An exciton in one subband of a thick well in a magnetic field

The attraction v is the mean of 1/√(r² + z²) over a Gaussian separation z with standard deviation w = 0.1. In excitonic units the relative motion in the continuum plane has H = −½∇² + V, with V = −v + 0.125r² for equal masses and zero pseudomomentum in a field B = 1. Enclose E, the lowest level with angular momentum m = 1.

Bounds are rounded outwards (lower ones down, upper ones up), and coefficients so as to lower each tangent and raise the parabola. Gaps and percentages come from the printed numbers.

On radial functions, with measure r dr, H = −½(d²/dr² + (1/r)d/dr) + 0.5/r² + V. Near 0, v ≈ 7.979 ln(0.2119/r), and far out v ≈ 1/r − 0.005/r³. Since V ≥ −1/r, the Coulomb level with no nodes, n = 3/2, gives E ≥ −1²/(2·1.5²) = −2/9. V is convex in 1/r, so it lies above its tangent at r = 1.3, 0.629 − 1.541/r. Hence E ≥ 0.629 − 1.541²/(2·1.5²) ≥ 0.101. V is concave in r², so it lies below the parabola −0.879 + 0.2263r² that touches at r = 1.7. Its frequency is ω = √0.4526, so E ≤ −0.879 + 2ω ≤ 0.467.

The positive function ψ = r (r + 19)^(148.2) exp(−8.38r) has
  Hψ/ψ = V − 35.1122 + 0.87/r + 1253.616/(r + 19) − 10907.52/(r + 19)².
Interval arithmetic shows that this exceeds 0.27 everywhere, so by Barta's theorem E does too.
Some values, each from the unrounded v:
r | r·v | V | tangent | parabola | Hψ/ψ
0.05 | 0.614 | −12.3 | −30.2 | −0.878 | 5.76
0.2 | 0.913 | −4.56 | −7.08 | −0.870 | 0.381
0.4 | 0.972 | −2.41 | −3.22 | −0.843 | 0.290
0.8 | 0.992 | −1.16 | −1.30 | −0.734 | 0.306
1 | 0.995 | −0.870 | −0.912 | −0.653 | 0.300
2 | 0.999 | 6.22e-4 | −0.142 | 0.0262 | 0.286
4 | 1.00 | 1.75 | 0.244 | 2.74 | 0.741
8 | 1.00 | 7.88 | 0.436 | 13.6 | 4.34

Temple's E ≥ ⟨H⟩ − variance/(ρ − ⟨H⟩) needs a floor ρ under all but one level of m = 1. The tangent at r = 2, with n = 5/2, gives 1.498 − 2.997²/(2·2.5²) ≥ 0.779. Counting nodes in a staircase below V gives ρ = 1.39. The trial φ = r (1 + 1.7r)exp(−1.7r) has Hφ = r (5.78 − 2.4565r)exp(−1.7r) + Vφ, so ⟨H⟩ ≈ 0.72250 − 0.78702 + 0.37846 = 0.31394, the first term being kinetic, with variance 0.0325. Subtracting 0.0325/1.08 gives E ≥ 0.283.

Lehmann's and Ritz's bounds from r (1 + αr)exp(−αr), with a geometric sequence of α chosen afresh in each row. The moments (uncertified) are Ritz's, and the variance is that of the mixture with the highest Temple bound. Gaps are relative to the last ⟨v⟩.
functions | first α | ratio | ⟨r⟩ | ⟨v⟩ | variance | lower | upper | gap/⟨v⟩ | seconds, given the α
1 | 1.7 | – | 1.59 | 0.787 | 0.033 | 0.283 | 0.314 | 0.039 | 0.01
2 | 1.2 | 1.3 | 1.55 | 0.796 | 0.020 | 0.289 | 0.306 | 0.022 | 0.01
3 | 2.3 | 1.2 | 1.54 | 0.789 | 0.0065 | 0.2988 | 0.3025 | 0.0047 | 0.02
5 | 1 | 1.3 | 1.55 | 0.784 | 0.014 | 0.2997 | 0.3020 | 0.0029 | 0.02
8 | 2 | 1.2 | 1.55 | 0.785 | 4.0e-5 | 0.301359 | 0.301392 | 4.2e-5 | 0.03
12 | 1 | 1.2 | 1.55 | 0.785 | 1.8e-5 | 0.301371 | 0.301388 | 2.2e-5 | 0.04
17 | 0.9 | 1.2 | 1.55 | 0.785 | 6.2e-7 | 0.30138656 | 0.30138713 | 7.3e-7 | 0.06

So 0.30138656 ≤ E ≤ 0.30138713. Half of the variance comes from r < 3.2 with one function, and from r < 0.039 with 17. Relative to ⟨v⟩, the earlier lower bounds fall short of the best upper one by 67% (Coulomb), 26% (tangent) and 4.0% (Barta).

Varying w:
w | tangent | parabola | lower | upper
0.035 | 0.099 | 0.465 | 0.29609 | 0.29613
0.07 | 0.1 | 0.466 | 0.29848 | 0.29850
0.1 | 0.101 | 0.467 | 0.30138 | 0.30139
0.14 | 0.102 | 0.468 | 0.30612 | 0.30614
0.28 | 0.116 | 0.473 | 0.32715 | 0.32716